Ground-state energy in 4 dimensions of matter with the exponential repulsion exp(−4r)

Identical classical particles lie in 4 dimensions at mean density 1, with the pair energy v(r) = exp(−4r). Bound e₀, the infimum of the energy per particle e over all periodic configurations, with any cell and any number of particles in it.

Bounds are rounded outwards (lower ones down, upper ones up). Gaps come from the printed bounds, and shares of the slack are rounded so that they add up.

The potential is a mixture of Gaussians, v = ∫ exp(−τr²) dμ with dμ = 2 exp(−4/τ) dτ/√(πτ³). Each is positive and has a positive transform, so it contributes at least the larger of 0 and [(π/τ)² − 1]/2. So split v at τ = π into the narrow part s and the wide part w, with ŵ(k) = ∫₀^π (π/τ)² exp(−π²k²/τ) dμ. Poisson summation gives
e = b + ½ Σ n s(r) + ½ Σ m ŵ(k),
where n is the mean number of partners at distance r, m ≥ 0 is the Bragg intensity at |k| > 0 (1 for each reciprocal vector of a lattice), and transforms use exp(−2πik·x). Both sums are nonnegative, as in Onsager's argument, so e₀ ≥ b = [ŵ(0) − w(0)]/2 ≈ (0.3559902 − 0.1105403)/2, which rounds down to 0.1227249.

Crystals, with both sums taken over all shells and their tails bounded:
crystal | first two r (n) | ½ Σ n s | first two k (m) | ½ Σ m ŵ | e, at most
D₄ | 1.189 (24), 1.682 (24) | 0.0052935 | 1.189 (24), 1.682 (24) | 0.0056835 | 0.133702
A₄* | 1.094 (10), 1.34 (20) | 0.0061433 | 1.156 (20), 1.636 (30) | 0.0063931 | 0.135262
A₄ | 1.156 (20), 1.636 (30) | 0.0059412 | 1.094 (10), 1.34 (20) | 0.0066232 | 0.135290
ℤ⁴ | 1 (8), 1.414 (24) | 0.0094381 | 1 (8), 1.414 (24) | 0.0102582 | 0.142422

The sums can't both be small. For any radial Schwartz function g, Σ n g(r) − Σ m ĝ(k) = ĝ(0) − g(0), so g ≤ s and ĝ ≥ −ŵ give Cohn and Kumar's bound e₀ ≥ b + [ĝ(0) − g(0)]/2. One shell, the same in r and k, satisfies this identity for every cubic in x = πr² times e⁻ˣ if x² − 6x + 6 = 0 and n = m = eˣ/(x − 1). The larger root is x = 4.732, so r = 1.2273 and n = 30.42. A cubic can thus gain at most (30.42/2)(0.0003098 + 0.0003317), which rounds up to 0.00976. With x = πr² and y = πk², the transform takes x, x², x³ times e⁻ˣ to 2 − y, 6 − 6y + y², 24 − 36y + 12y² − y³ times e⁻ʸ. So
g = (−0.0115 + 0.00286x + 0.00672x² − 0.00111x³) e⁻ˣ has
ĝ = (0.0079 − 0.00322y − 0.0066y² + 0.00111y³) e⁻ʸ.
Interval arithmetic proves both inequalities for this pair, which gains 0.0097: e₀ ≥ 0.1324.

Optimized polynomials, verified in the same way. Gaps are relative to the correlation energy, 0.09762, by which the upper bound undercuts the 0.23132 of uncorrelated particles. The shells (uncertified) are the first with a weight over 0.001 in the relaxed optimum, the cheapest n, m ≥ 0 that obey Poisson's formula to that degree. No configuration need have them.
degree | r (n) | k (m) | lower bound | gap | seconds
3 | 1.227 (30.4) | 1.227 (30.4) | 0.13248 | 1.3% | 0.1
7 | 1.207 (26.9), 1.938 (101) | 1.206 (26.9), 1.938 (101) | 0.133175 | 0.54% | 0.2
11 | 1.204 (26.5), 1.904 (83.1) | 1.204 (26.5), 1.904 (83.1) | 0.133240 | 0.47% | 0.2
19 | 1.204 (26.4), 1.891 (76.1) | 1.204 (26.4), 1.891 (76.1) | 0.133260 | 0.45% | 0.3
31 | 1.204 (26.4), 1.89 (75.7) | 1.204 (26.4), 1.89 (75.7) | 0.133261 | 0.45% | 0.4
So 0.133261 ≤ e₀ ≤ 0.133702.

On the D₄ crystal, the slack n (s − g)/2 or m (ŵ + ĝ)/2 of the last g is shared as 4.5% at r = 1.189, 38.2% at r = 1.682, 6.6% at r = 2.06, 4.6% at k = 1.189, 38.6% at k = 1.682, 6.7% at k = 2.06 and 0.8% farther out.

With the g of degree 31, Σ n (s − g) is at most twice the gap of 0.000441 in any configuration at least as good as the best crystal here. For r ≤ 0.95, s − g ≥ 0.0017, so a particle averages at most 0.52 partners there, where an ideal gas has 4.0.